Testing a trial state with one node for a quartic-plus-sextic potential on the line

A particle on the line has H = −d²/dx² + V with V = x⁶/2 − 2x⁴ (ħ²/2m = 1). E₀ < E₁ < … are its levels among even states. By symmetry all formulas are written for x > 0. The state ψ = (x² − 2/3)φ with φ = e^(−x²/2) has as many nodes as the eigenfunction of E₁, and mean energy C. Prove or refute the claim E₁ ≤ C.

Bounds are rounded outwards (lower ones down, upper ones up), and C is rounded towards E₁. Gaps and percentages come from the rounded numbers as printed.

The variational principle covers the trial state only if it is orthogonal to the exact lowest state. Here ψ′/φ = 8x/3 − x³. Averaging over the normalized φ², ⟨xⁿ⁺²⟩/⟨xⁿ⟩ = (n + 1)/2, so ⟨x²⟩ = 1/2, ⟨x⁴⟩ = 3/4, ⟨x⁶⟩ = 15/8, ⟨x⁸⟩ = 105/16 and ⟨x¹⁰⟩ = 945/32. Then
  norm = ⟨x⁴ − 4x²/3 + 4/9⟩ = 3/4 − 2/3 + 4/9 = 19/36
  kinetic = ⟨x⁶ − 16x⁴/3 + 64x²/9⟩ = 15/8 − 4 + 32/9 = 103/72
  potential = ⟨x¹⁰/2 − 8x⁸/3 + 26x⁶/9 − 8x⁴/9⟩ = 945/64 − 35/2 + 65/12 − 2/3 = 129/64
so C = (103/72 + 129/64)/(19/36) = 1985/304 > 6.52.

Let ξ = P exp(−∫W dx) have one node in x > 0. States that vanish at ξ's node form a subspace of codimension one, on which Barta's argument works on each side, so E₁ ≥ inf U with U = Hξ/ξ = V + W′ − W² + (2WP′ − P″)/P. W is chosen to cancel the pole, and primes mean d/dx. Take P = x² − 6/5 and W = 2x³/5 − 19x/300. Then
  2WP′ − P″ = 8x⁴/5 − 19x²/75 − 2 = (8x²/5 + 5/3)(x² − 6/5)
  V + W′ − W² = 17x⁶/50 − 731x⁴/375 + 107639x²/90000 − 19/300
  U = 17x⁶/50 − 731x⁴/375 + 251639x²/90000 + 481/300
  U − 8/5 = (17/50)x²(x² − 43/15)² + 7x²/3600 + 1/300 ≥ 0
so E₁ ≥ 8/5 = 1.6.

A second Ritz value is always an upper bound. Take φ = e^(−3x²/4) and the orthogonal χ = (x² − 1/3)φ. Matrix elements are taken as (g, Hh) = ∫(g′h′ + Vgh). Averaging over the normalized φ², ⟨xⁿ⁺²⟩/⟨xⁿ⟩ = (n + 1)/3, so ⟨x²⟩ = 1/3, ⟨x⁴⟩ = 1/3, ⟨x⁶⟩ = 5/9, ⟨x⁸⟩ = 35/27 and ⟨x¹⁰⟩ = 35/9. Then
  (φ, Hφ) = ⟨x⁶/2 − 2x⁴ + 9x²/4⟩ = 5/18 − 2/3 + 3/4 = 13/36
  (φ, Hχ) = ⟨x⁸/2 − 13x⁶/6 + 35x⁴/12 − 15x²/4⟩ = 35/54 − 65/54 + 35/36 − 5/4 = −5/6
  (χ, Hχ) = ⟨x¹⁰/2 − 7x⁸/3 + 131x⁶/36 − 139x⁴/18 + 25x²/4⟩ = 35/18 − 245/81 + 655/324 − 139/54 + 25/12 = 73/162
  ‖χ‖² = ⟨x⁴ − 2x²/3 + 1/9⟩ = 1/3 − 2/9 + 1/9 = 2/9
The Ritz values solve (E − 13/36)(E − 73/36) = 25/8, so E₀ ≤ 43/36 − √((5/6)² + 25/8) = 43/36 − 5√22/12 < −0.75 and E₁ ≤ 43/36 + √((5/6)² + 25/8) = 43/36 + 5√22/12 < 3.15. That is less than C, so the claim is true here.

So 1.60 ≤ E₁ ≤ 3.15, a gap of 46% of the spacing E₁ − E₀ (3.39). Numerically (uncertified) E₁ ≈ 2.171. On the same scale the lower bound misses it by 17%, and the upper by 29%.